Certified correlations of the spin-(1, ½, ½) Heisenberg bond-alternating diamond chain

Each cell n ∈ ℤ has spins aₙ, bₙ and cₙ of lengths 1, ½ and ½ (ħ = 1), and

H = Σₙ [−aₙ·bₙ − aₙ·cₙ + 2 (bₙ·aₙ₊₁ + cₙ·aₙ₊₁) + bₙ·cₙ].

Bound the mean of O = bₙ·aₙ₊₁, averaged over n, in every ground state, and then other correlations.

Bounds, including those on probabilities, are rounded outwards (lower ones down, upper ones up). Widths and probabilities come from the printed bounds.

The spectrum of O runs from −1 to 0.5. A matrix-product state of bond dimension χ = 48 has energy at most U = −4.039 per cell. A ground state of H is a trial state for H + tΣₙO, so if that operator's energy is at least L(t), then t⟨O⟩ ≥ L(t) − U.

For t = −1, that operator is the sum of the translates of

K = −a₁·b₁ − a₁·c₁ + b₁·a₂ + 2 c₁·a₂ + b₁·c₁.

The sectors of K begin at −1.25 for total spin 0, −3.3253 for 1, −2.25 for 2 and 0.75 for 3. The lowest is a root of 256λ⁴ + 256λ³ − 2912λ² − 2960λ + 469. So ⟨O⟩ ≤ (−3.326 + 4.039)/(−1) ≤ −0.713.

Averaged over translations, any state's density matrix on the consecutive sites a₁, b₁, c₁, a₂, b₂, c₂, a₃, b₃, c₃ (written a₁…c₃) has equal marginals on its first and last six spins. Minimizing the energy over all such matrices, at round values of t picked with hindsight from the optimization below, gives:

t | L(t) | ⟨O⟩
−2 | −2.539 | ≤ −0.750
−1 | −3.169 | ≤ −0.870
−0.5 | −3.605 | ≤ −0.868
1 | −5.015 | ≥ −0.976
2 | −5.986 | ≥ −0.974
5 | −8.942 | ≥ −0.981

With t optimized for each side, and shown rounded, the interval closes as follows. Each row rests on separate certificates, which are not printed. At infinite t, H drops out, which leaves a bound on O alone, such as an end of its spectrum. Widths are fractions of the operator's spectral range.

best cluster tried of each length, by L(0) | L(0) | best t (lower, upper) | ⟨O⟩ | width | time
a₁…a₂ | −4.209 | ∞, −1.279 | −1 to −0.726 (valid, but perhaps not optimal) | 18% | 0.6 s
b₁…c₂ | −4.209 | 38, −1.55 | −1 to −0.756 | 16% | 0.1 s
a₁…c₂ | −4.209 | 16, −1.5355 | −0.998 to −0.764 | 16% | 0.2 s
a₁…a₃ | −4.088 | 2.8, −0.914 | −0.983 to −0.839 | 9.6% | 0.3 s
a₁…b₃ | −4.072 | 2.1, −0.80 | −0.980 to −0.867 | 7.5% | 0.5 s
a₁…c₃ | −4.064 | 1.63, −0.73 | −0.973 to −0.875 | 6.5% | 1 s

Without any U, a₁…c₃ allows −1 to 0.5; with U = −2.74999 (χ = 1), −1 to −0.106; with U = −3.628 (χ = 2), −1 to −0.566; with U = −3.982 (χ = 4), −0.992 to −0.814.

The same method bounds other means. The last two columns, from the density matrix that gives L(0) and from the trial state, are uncertified.

operator | spectral range | proved on a₁…c₃ | width | at L(0) | trial state
aₙ·bₙ | 1.5 | 0.203 to 0.364 | 11% | 0.289 | 0.265
bₙ·aₙ₊₁ | 1.5 | −0.973 to −0.875 | 6.5% | −0.934 | −0.940
bₙ·cₙ | 1 | 0.2419 to 0.25 | 0.81% | 0.2500 | 0.2500
cₙ·bₙ₊₁ | 1 | −0.227 to −0.094 | 13% | −0.160 | −0.143
aₙ·aₙ₊₁ | 3 | −0.807 to −0.464 | 11% | −0.641 | −0.572
aₙ·bₙ₊₁ | 1.5 | −0.373 to −0.091 | 19% | −0.245 | −0.124
cₙ·aₙ₊₂ | 1.5 | 0.203 to 0.365 | 11% | 0.290 | 0.251
cₙ·bₙ₊₂ | 1 | 0.032 to 0.170 | 14% | 0.122 | 0.055
aₙ·aₙ₊₂ | 3 | 0.174 to 0.669 | 17% | 0.489 | 0.219

These averages over n have consequences. The spins aₙ and bₙ add up to ½ with mean probability 9.0 to 19.8%. The spins bₙ and aₙ₊₁ are entangled for at least some n, as −0.875 < −0.5, the limit for separable states. The term bₙ·cₙ has a positive mean energy, at least 0.241.